Symmetry sectors of spinless fermions on a triangle with a tail

The bonds ⟨ij⟩ are 1–2, 1–3, 2–3, 3–4. N fermions have H = Σ [V nᵢnⱼ − t(cᵢ†cⱼ + cⱼ†cᵢ)]. Enclose the lowest eigenvalue E₀, and find its symmetry, for
  (a) N = 2; t = −2; V = 3
  (b) N = 2; t = −1; V = 1
  (c) N = 2; t = 2 on 3–4 and 3 elsewhere; V = 3 on 1–2 and 2 elsewhere

Bounds are rounded outwards (lower ones down, upper ones up).

(a) Label each site by its occupation, and order the creation operators by site. A symmetry relabels them, and reordering gives a sign. Split the 6 states by their sign under the site swap (1 2). In a sector, the amplitudes of a few configurations fix the rest, and each row below gives Hψ at one of them.

Sector (+), on 1010, 1001, 0011: [[5, 2, 0], [2, 2, 2], [0, 4, 3]]. Each diagonal entry, less the sizes of the rest of its row, gives the start of a Gershgorin disc: 3, −2, −1. So no level is below −2.

Sector (−), on 1100, 1010, 1001: [[3, 4, 0], [2, 1, 2], [0, 2, −2]]. Its characteristic polynomial is x³ − 2x² − 17x + 2. At x = −3.32 − u, it is −(u³ + 11.96u² + 29.3472u + 0.199…), which has no zero for u ≥ 0, and at x = −3.31 it has the other sign, about 0.093. So the lowest root lies between −3.32 and −3.31.

So −3.32 ≤ E₀ ≤ −3.31, in sector (−). Every level of the other sector is at least 1.31 higher. A bound from the fully symmetric sector alone would have been false.

(b) Split the 6 states by their sign under the site swap (1 2).

Sector (+), on 1010, 1001, 0011: [[2, 1, 0], [1, 1, 1], [0, 2, 1]]. Gershgorin's discs start at 1, −1, −1. So no level is below −1.

Sector (−), on 1100, 1010, 1001: [[1, 2, 0], [1, 0, 1], [0, 1, −1]]. Its polynomial is x³ − 4x − 1. At x = −1.87 − u, it is −(u³ + 5.61u² + 6.4907u + 0.0592…), and at x = −1.86 it is about 0.0051. So the lowest root lies between −1.87 and −1.86.

So −1.87 ≤ E₀ ≤ −1.86, in sector (−). Every level of the other sector is at least 0.86 higher. A bound from the fully symmetric sector alone would have been false.

(c) Split the 6 states by their sign under the site swap (1 2).

Sector (+), on 1010, 1001, 0011: [[−1, −2, 0], [−2, −3, −3], [0, −6, 2]]. Its polynomial is x³ + 2x² − 27x − 16. At x = −6.04 − u, it is −(u³ + 16.12u² + 58.2848u + 0.305…), and at x = −6.03 it is about 0.28. So the lowest root lies between −6.04 and −6.03.

Sector (−), on 1100, 1010, 1001: [[3, −6, 0], [−3, 5, −2], [0, −2, 3]]. Gershgorin's discs start at −3, 0, 1. So no level is below −3.

So −6.04 ≤ E₀ ≤ −6.03, in sector (+). Every level of the other sector is at least 3.03 higher.